Concavity in a coupling for Rydberg atoms with blockade on a bow tie

The bonds ⟨ij⟩ are 1–2, 1–3, 2–3, 3–4, 3–5, 4–5. Each atom is 0 or 1 (excited, at energy δ), and bonded atoms are never both excited. Each allowed flip has amplitude −g. Bound the lowest eigenvalue E(δ) over the whole range given, and at its midpoint the ground-state mean O of dH/dδ, which is the number of excited sites.
  (a) g = 2; −5 ≤ δ ≤ −1
  (b) g = 2; −2 ≤ δ ≤ 0
  (c) g = 2; −3 ≤ δ ≤ 1

Bounds are rounded outwards (lower ones down, upper ones up). Percentages come from the rounded numbers as printed.

(a) No off-diagonal element is positive, so by Perron–Frobenius some ground state is nonnegative and has every symmetry. Up to the site permutations (1 4 2 5) and (1 2), the amplitudes (with their weights) are ψ₁ on 00000 (1), ψ₂ on 10000 (4), ψ₃ on 00100 (1), ψ₄ on 10010 (4). The weight w counts the configurations that share an amplitude. H is symmetric for the squared norm Σ wψ², and ⟨H⟩ = Σ wψ(Hψ)/Σ wψ². On the amplitudes, H acts as
  (Hψ)₁ = −8ψ₂ − 2ψ₃
  (Hψ)₂ = −2ψ₁ + δψ₂ − 4ψ₄
  (Hψ)₃ = −2ψ₁ + δψ₃
  (Hψ)₄ = −4ψ₂ + 2δψ₄

For any positive ψ, the lowest level is a weighted average of the entry-by-entry ratios Hψ/ψ, as the overlap of ψ with that nonnegative ground state shows. So the least ratio is a lower bound (Barta). Barta's bound at the two ends:
  at δ = −5, ψ = (18, 27, 5, 42) gives Hψ = (−226, −339, −61, −528) and E ≥ −88/7 ≥ −12.58
  at δ = −1, ψ = (44, 34, 15, 28) gives Hψ = (−302, −234, −103, −192) and E ≥ −117/17 ≥ −6.89
A minimum of linear functions is concave, so in between E lies above the chord through these bounds: E ≥ −5.4675 + 1.4225δ.

The trial state (12, 13, 4, 15) gives
  E ≤ [−1344 − 4368 − 96 − 3120 + (676 + 16 + 1800)δ]/(144 + 676 + 16 + 900) = (−8928 + 2492δ)/1736,
so −9.735 ≤ E(−3) ≤ −9.44. The midpoint's ground state is a trial state at both ends, so E(midpoint ± s) ≤ E(midpoint) ± sO. Thus (−6.89 + 9.44)/2 ≤ O ≤ (−9.44 + 12.58)/2, or 1.275 ≤ O ≤ 1.570. Numerically (uncertified) E(−3) ≈ −9.450 and O ≈ 1.443, so the range is 20% of |O|.

(b) Now
  (Hψ)₁ = −8ψ₂ − 2ψ₃
  (Hψ)₂ = −2ψ₁ + δψ₂ − 4ψ₄
  (Hψ)₃ = −2ψ₁ + δψ₃
  (Hψ)₄ = −4ψ₂ + 2δψ₄

Barta's bound at the two ends:
  at δ = −2, ψ = (54, 50, 18, 49) gives Hψ = (−436, −404, −144, −396) and E ≥ −396/49 ≥ −8.09
  at δ = 0, ψ = (59, 38, 21, 26) gives Hψ = (−346, −222, −118, −152) and E ≥ −346/59 ≥ −5.87
The chord gives E ≥ −5.87 + 1.11δ.

The trial state (14, 11, 5, 9) gives
  E ≤ [−1372 − 2816 − 140 − 1584 + (484 + 25 + 648)δ]/(196 + 484 + 25 + 324) = (−5912 + 1157δ)/1029,
so −6.980 ≤ E(−1) ≤ −6.86. The ends then give (−5.87 + 6.86) ≤ O ≤ (−6.86 + 8.09), or 0.990 ≤ O ≤ 1.230. Numerically E(−1) ≈ −6.870 and O ≈ 1.120, so the range is 21% of |O|.

(c) Now
  (Hψ)₁ = −8ψ₂ − 2ψ₃
  (Hψ)₂ = −2ψ₁ + δψ₂ − 4ψ₄
  (Hψ)₃ = −2ψ₁ + δψ₃
  (Hψ)₄ = −4ψ₂ + 2δψ₄

Barta's bound at the two ends:
  at δ = −3, ψ = (40, 44, 13, 51) gives Hψ = (−378, −416, −119, −482) and E ≥ −104/11 ≥ −9.46
  at δ = 1, ψ = (26, 14, 9, 8) gives Hψ = (−130, −70, −43, −40) and E ≥ −5
The chord gives E ≥ −6.115 + 1.115δ.

The trial state (14, 11, 5, 9) gives
  E ≤ [−1372 − 2816 − 140 − 1584 + (484 + 25 + 648)δ]/(196 + 484 + 25 + 324) = (−5912 + 1157δ)/1029,
so −7.230 ≤ E(−1) ≤ −6.86. The ends then give (−5 + 6.86)/2 ≤ O ≤ (−6.86 + 9.46)/2, or 0.930 ≤ O ≤ 1.300. Numerically E(−1) ≈ −6.870 and O ≈ 1.120, so the range is 33% of |O|.